A three-state model of the spin population of Li in quartet LiC, bounded by hand

LiC has a bond of 1.88 Å, with z pointing from Li to C. Take the Coulomb Hamiltonian Ĥ of 5 electrons (4 more are frozen) in 8 orbitals: 3σ² 4σ¹ 1π² of Hartree–Fock (ROHF) in cc-pVTZ, and the 4 virtual combinations closest to the ANO-RCC-MB space. A is the spin population of Li, n↑ − n↓ on that atom for the largest S_z. Atomic orbitals are the valence ANO-RCC-MB functions, projected on the active orbitals and Löwdin-orthogonalized.

Keep only the ROHF determinant Φ and the normalized parts 3σ 1π → 2π 6σ of ĤΦ and 1π → 2π of AΦ. In that order, rounding defines a finite model. With rows separated by semicolons, the energy above Φ's, in 0.01 Eh, is
H = [0, 6, 0; 6, 97, 8; 0, 8, 24],
and A = 0.2153 + 0.01B, with
B = [0, 0, 42; 0, 55, −9; 42, −9, 81].
Enclose ⟨B⟩ in the lowest eigenvector ψ of H, whose eigenvalue is E₀. Bounds are rounded outwards.

The bounds on s² and 2sΔ, and the second proof's energy U, are rounded up before they are used. Widths and the percentage come from the printed numbers.

Without its first row and column, H has Gershgorin discs that start at 97 − 8 = 89 and 24 − 8 = 16. By interlacing, its second eigenvalue is at least β = 16. The discs of B give −42 ≤ B ≤ 132. A trial vector with mean energy U and variance σ² is within an angle of ψ whose sine s obeys s² ≤ σ²/(σ² + (β − U)²). If B has mean b and variance Δ² in it, splitting ψ along and across it gives b − 2sΔ − s²(b + 42) ≤ ⟨B⟩ ≤ b + 2sΔ + s²(132 − b).

Φ itself has U = b = 0, σ² = 6² = 36 and Δ² = 42² = 1764. So s² ≤ 36/(36 + 16²) ≈ 0.124, 2sΔ ≤ 29.6, and ⟨B⟩ lies in [−35, 46].

First-order perturbation theory gives (1, −6/97, 0/24), and 20 times that rounds to v = (20, −1, 0). Then v·v = 401, Hv = (−6, 23, −8) and Bv = (0, −55, 849), so U = −143/401 ≈ −0.35661, σ² = 629/401 − U² ≈ 1.4414, b = 55/401 ≈ 0.137 and Δ² = 723826/401 − b² ≈ 1805. So s² ≤ 1.4414/(1.4414 + 16.357²) ≈ 0.00536, 2sΔ ≤ 6.23, and ⟨B⟩ lies in [−7, 8].

Correcting each entry but the first by its residual over H_ii − U gives (20, −1 − 22.6/97.4, 8/24.4), and 5 times that rounds to v = (100, −6, 2). Then v·v = 10040, Hv = (−36, 34, 0) and Bv = (84, −348, 4416), so U = −3804/10040 ≈ −0.378884, σ² = 2452/10040 − U² ≈ 0.10067, b = 19320/10040 ≈ 1.924 and Δ² = 19629216/10040 − b² ≈ 1951. So s² ≤ 0.10067/(0.10067 + 16.379²) ≈ 0.000376, 2sΔ ≤ 1.72, and ⟨B⟩ lies in [0.1, 3.7].

Correcting each entry but the first by its residual over H_ii − U gives (100, −6 − 31.7/97.4, 2 − 0.8/24.4), and 5 times that rounds to v = (500, −32, 10). Then v·v = 251124, Hv = (−192, −24, −16) and Bv = (420, −1850, 22098), so U = −95392/251124 ≈ −0.37986015, σ² = 37696/251124 − U² ≈ 0.0058154, b = 490180/251124 ≈ 1.952 and Δ² = 491920504/251124 − b² ≈ 1955. So s² ≤ 0.0058154/(0.0058154 + 16.38²) ≈ 2.17×10⁻⁵, 2sΔ ≤ 0.412, and ⟨B⟩ lies in [1.53, 2.37].

A second proof needs no gap. If H + λB − L is positive, its mean in ψ gives λ⟨B⟩ ≥ L − E₀ ≥ L − U, with U = −0.37986 from the last v. Each L is just under the lowest eigenvalue of H + λB, found numerically, at the best of 12 round λ of each sign. For λ = 0.001 and L = −0.378 that matrix is [0.378, 6, 0.042; 6, 97.433, 7.991; 0.042, 7.991, 24.459]. Eliminating from the last row up, exactly but shown rounded, leaves [0.377928, 5.986278; 5.986278, 94.82226], and finally 0.377928 − 5.986278²/94.82226 ≈ 5×10⁻⁶. All pivots are positive, so ⟨B⟩ ≥ (−0.378 + 0.37986)/0.001 = 1.86.

For λ = −0.001 and L = −0.38204 that matrix is [0.38204, 6, −0.042; 6, 97.32704, 8.009; −0.042, 8.009, 24.30104]. Eliminating from the last row up, exactly but shown rounded, leaves [0.381967, 6.013842; 6.013842, 94.687479], and finally 0.381967 − 6.013842²/94.687479 ≈ 1×10⁻⁵. All pivots are positive, so ⟨B⟩ ≤ (−0.38204 + 0.37986)/(−0.001) = 2.18.

The second proof's interval is 2.6 times narrower than the first proof's best. Together they put ⟨B⟩ in [1.86, 2.18], and this model's ⟨A⟩ in [0.2339, 0.2371]. Diagonalization (uncertified) gives E₀ = −0.37993, a second eigenvalue of 23.2 against β = 16, and ⟨B⟩ = 2.016, of whose size the width is 16%. With all ⁴A₂ states of these orbitals, ⟨A⟩ would be 0.235; the bounds cover neither the truncation nor the rounding.